Casimir bounds for spins 1 and 5/2 on a polyhedron of 16 triangles and 3 quadrilaterals

Sites 1, 4, 5, 6, 9…13 have spin s = 5/2; sites 2, 3, 7, 8 have spin s = 1. H = Σ J Sᵢ·Sⱼ over 30 bonds:
J = 3 on 2–3, 2–7, 3–8, 7–8
J = 2 on the path 3–4–…–7, the path 8–9–…–13, 1–2, 1–4, 1–6, 2–4, 2–6, 3–13, 4–11, 4–13, 5–11, 6–10, 6–11, 7–10, 8–10, 8–13, 9–13, 10–12, 11–13
Bound E₀, the lowest of its 8.2×10⁸ energies, by splitting H into solvable pieces.

Bounds, including those in the coupled state's steps, are rounded outwards (lower ones down, upper ones up). Gaps, the slack and its shares come from the printed numbers.

If H is a sum of pieces, E₀ is at least the sum of their lowest eigenvalues. S(A) sums the spins on the sites A, so S(A)² = Σ s(s+1) + 2Σ Sᵢ·Sⱼ. Two such spins of sizes a and b, coupled to c (written a ⊗ b → c), have S(A)·S(B) = [c(c+1) − a(a+1) − b(b+1)]/2. Images are under the 4 symmetries generated by (3 7)(4 6)(10 13) and (1 9)(2 8)(3 7)(4 10)(5 12)(6 13).

Minimizing each bond, E₀ ≥ −10×2×1×(5/2 + 1) − 16×2×(5/2)×(5/2 + 1) − 4×3×1×(1 + 1) = −374. That would need S₁₁·S(4,5,6,10,12,13) = −6×8.75 = −52.5, below its minimum −40.

A star is a site with some of its neighbours. A linear program shares the couplings among stars:
  S₁₁·S(4,5,6,10,12,13) ≥ −(5/2)×(15 + 1) = −40
  2 S₂·S(1,3,4,6,7) ≥ −2×1×(19/2 + 1) = −21; likewise S₈·S(3,7,9,10,13)
  S₄·S(1,3,5,11,13) ≥ −(5/2)×(11 + 1) = −30; likewise S₆·S(1,5,7,10,11), S₁₀·S(6,7,9,11,12) and S₁₃·S(3,4,9,11,12)
  S₃·S(2,4,8,13) ≥ −1×(7 + 1) = −8; likewise S₇·S(2,6,8,10)
  S₅·S(4,6,11) ≥ −(5/2)×(15/2 + 1) = −21.25; likewise S₁₂·S(10,11,13)
  S₁·S(4,6) ≥ −(5/2)×(5 + 1) = −15; likewise S₉·S(10,13)
Pairs in several pieces get their full J: 2×1 = 2 on 1–4, 3–4, 4–5, 4–11, 4–13, 5–11; 2 + 1 = 3 on 2–3 (and pairs equivalent by symmetry). So E₀ ≥ −40 − 2×21 − 4×30 − 2×8 − 2×21.25 − 2×15 = −290.5. No weights do better: ⟨Sᵢ·Sⱼ⟩ = −2.5 on 1–2, 2–4, 3–4; −7.5 on 1–4, 5–11; −1.5 on 2–3; −6.875 on 4–5, 4–13; −6.25 on 4–11 (and images) obeys all such inequalities at this energy. But it makes S(4,5,11)² = 26.25 + 2×(−6.875 − 6.25 − 7.5) = −15, below its minimum 0.75.

Adding triangles:
  0.5 S(1,2,4)² ≥ 0; likewise S(1,2,6)², S(8,9,10)² and S(8,9,13)²
  2 S₂·S(3,7) ≥ −2×1×(2 + 1) = −6; likewise S₈·S(3,7)
  0.5 S(2,3,4)² ≥ 0.5×(1/2)×(3/2) = 0.375; likewise S(2,6,7)², S(3,8,13)² and S(7,8,10)²
  0.5 S(3,4,13)² ≥ 0; likewise S(6,7,10)²
  S₄·S(1,5) ≥ −(5/2)×(5 + 1) = −15; likewise S₆·S(1,5), S₁₀·S(9,12) and S₁₃·S(9,12)
  0.5 S(4,5,11)² ≥ 0.5×(1/2)×(3/2) = 0.375; likewise S(5,6,11)², S(10,11,12)² and S(11,12,13)²
  0.5 S(4,11,13)² ≥ 0.5×(1/2)×(3/2) = 0.375; likewise S(6,10,11)²
Pairs in several pieces get their full J: 2×1 = 2 on 1–2, 1–4, 2–4, 3–4, 4–5, 4–11, 4–13, 5–11; 2 + 1 = 3 on 2–3 (and pairs equivalent by symmetry). Subtract the squares' s(s+1) terms, 17×8.75 + 7×2 = 162.75. So E₀ ≥ −2×6 + 4×0.375 − 4×15 + 4×0.375 + 2×0.375 − 162.75 = −231. Bicliques such as S(4,6)·S(1,2,5,11) gain nothing.

Any state's mean energy bounds E₀ from above. A collinear state with 3, 4, 6, 7, 9, 12 down frustrates 1–2, 3–4, 5–11, 6–7, 8–10, 8–13, 10–11, 11–13 and gives −13×12.5 − 5×5 − 4×3 + 5×5 + 3×12.5 = −137. In a coupled state Sᵢ acts as gᵢS(A) (projection theorem), with g = 1 at first. Joining A to B adds the energy K times the product S(A)·S(B), where K = Σ J gᵢgⱼ over the bonds between them:
  Align S(3,7) to 2: g = 1/2.
  Align S(5,10,13) to 15/2: g = 1/3.
  Align S(6,12) to 5: g = 1/2.
  S₂ with S(3,7), 1 ⊗ 2 → 1: product (2 − 2 − 6)/2 = −3, K = 2×3×(1/2) = 3, energy −9; g scales by (2 − 3)/2 = −1/2 and 3/2.
  S(5,10,13) with S₉, 15/2 ⊗ 5/2 → 5: product (30 − 63.75 − 8.75)/2 = −21.25, K = 2×2×(1/3) = 4/3, energy −85/3; g scales by (63.75 − 21.25)/30 = 17/12 and −5/12.
  S(5,9,10,13) with S₁₁, 5 ⊗ 5/2 → 11/2: product (35.75 − 30 − 8.75)/2 = −1.5, K = 3×2×(17/36) = 17/6, energy −4.25; g scales by (30 − 1.5)/35.75 = 114/143 and 29/143.
  S₁ with S(5,9,10,11,13), 5/2 ⊗ 11/2 → 8: product (72 − 8.75 − 35.75)/2 = 13.75, K = 0, energy 0; g scales by (8.75 + 13.75)/72 = 5/16 and 11/16.
  S(1,5,9,10,11,13) with S₄, 8 ⊗ 5/2 → 11/2: product (35.75 − 72 − 8.75)/2 = −22.5, K = 2×(5/16) + 2×2×(323/1248) + 2×(29/208) = 605/312, energy −9075/208; g scales by (72 − 22.5)/35.75 = 18/13 and −5/13.
  S(1,4,5,9,10,11,13) with S(6,12), 11/2 ⊗ 5 → 1/2: product (0.75 − 35.75 − 30)/2 = −32.5, K = 2×(45/104)×(1/2) + 4×2×(969/2704)×(1/2) + 2×2×(261/1352)×(1/2) = 3045/1352, energy < −73.197; g scales by (35.75 − 32.5)/0.75 = 13/3 and −10/3.
  S(1,4,5,6,9…13) with S(2,3,7), 1/2 ⊗ 1 → 3/2: product (3.75 − 0.75 − 2)/2 = 0.5, K = 2×(−1/2)×(15/8) + 2×2×(−5/3)×(−1/2) + 2×2×(−5/3)×(3/4) + 2×2×(3/4)×(323/208) = 697/624, energy 697/1248; g scales by (0.75 + 0.5)/3.75 = 1/3 and 2/3.
  S(1…7,9…13) with S₈, 3/2 ⊗ 1 → 1/2: product (0.75 − 3.75 − 2)/2 = −2.5, K = 2×3×(1/2) + 2×(−95/208) + 2×2×(323/624) = 1297/312, energy −6485/624.
So E₀ ≤ −9 − 85/3 − 4.25 − 9075/208 − 73.197 + 697/1248 − 6485/624 < −168.24, with S = 1/2.

method | certified E₀ | relative gap to −176.24
30 bonds | ≥ −374.00 | 112%
+ 375 stars | ≥ −290.50 | 65%
+ 16 triangles | ≥ −231.00 | 31%
+ 37 bicliques | ≥ −231.00 | 31%
+ mixtures of S(A)², S(B)², S(A)·S(B) on pairs, ≤ 6 connected sites, stars or bicliques (0.5 s) | ≥ −189.30 | 7.4%
SDP, ⟨O†O⟩ ≥ 0 for O linear in the spins (29 moments, <0.1 s) | ≥ −224.94 | 28%
SDP, O quadratic (913 moments, 0.9 s) | ≥ −178.43 | 1.2%
collinear | ≤ −137.00 | 22%
coupled | ≤ −168.24 | 4.5%
matrix-product state (80 multiplets kept, S = 1/2, 4 s) | ≤ −176.24 | 0

Uncertified ⟨Sᵢ·Sⱼ⟩, averaged over images, in the matrix-product state (coupled state in brackets): 0.28 (0.34) on 1–2, −7.09 (−7.06) on 1–4, −1.14 (−1.38) on 2–3, −0.74 (−0.44) on 2–4, −0.87 (−0.02) on 3–4, −5.87 (−5.82) on 4–5, −2.42 (−1.92) on 4–11, −4.93 (−5.82) on 4–13, −2.01 (−1.92) on 5–11. The last split's slack, −176.24 + 231 = 54.76, divides among its pieces by how far their means in that state (from unrounded correlations) exceed their minima:
piece | mean | minimum | share with images
0.5 S(2,3,4)² | 3.63 | 0.375 | 24%
0.5 S(4,5,11)² | 2.8 | 0.375 | 18%
0.5 S(1,2,4)² | 2.2 | 0 | 16%
S₄·S(1,5) | −12.96 | −15 | 15%
0.5 S(3,4,13)² | 3.1 | 0 | 11%
0.5 S(4,11,13)² | 3.4 | 0.375 | 11%
2 S₂·S(3,7) | −4.6 | −6 | 5%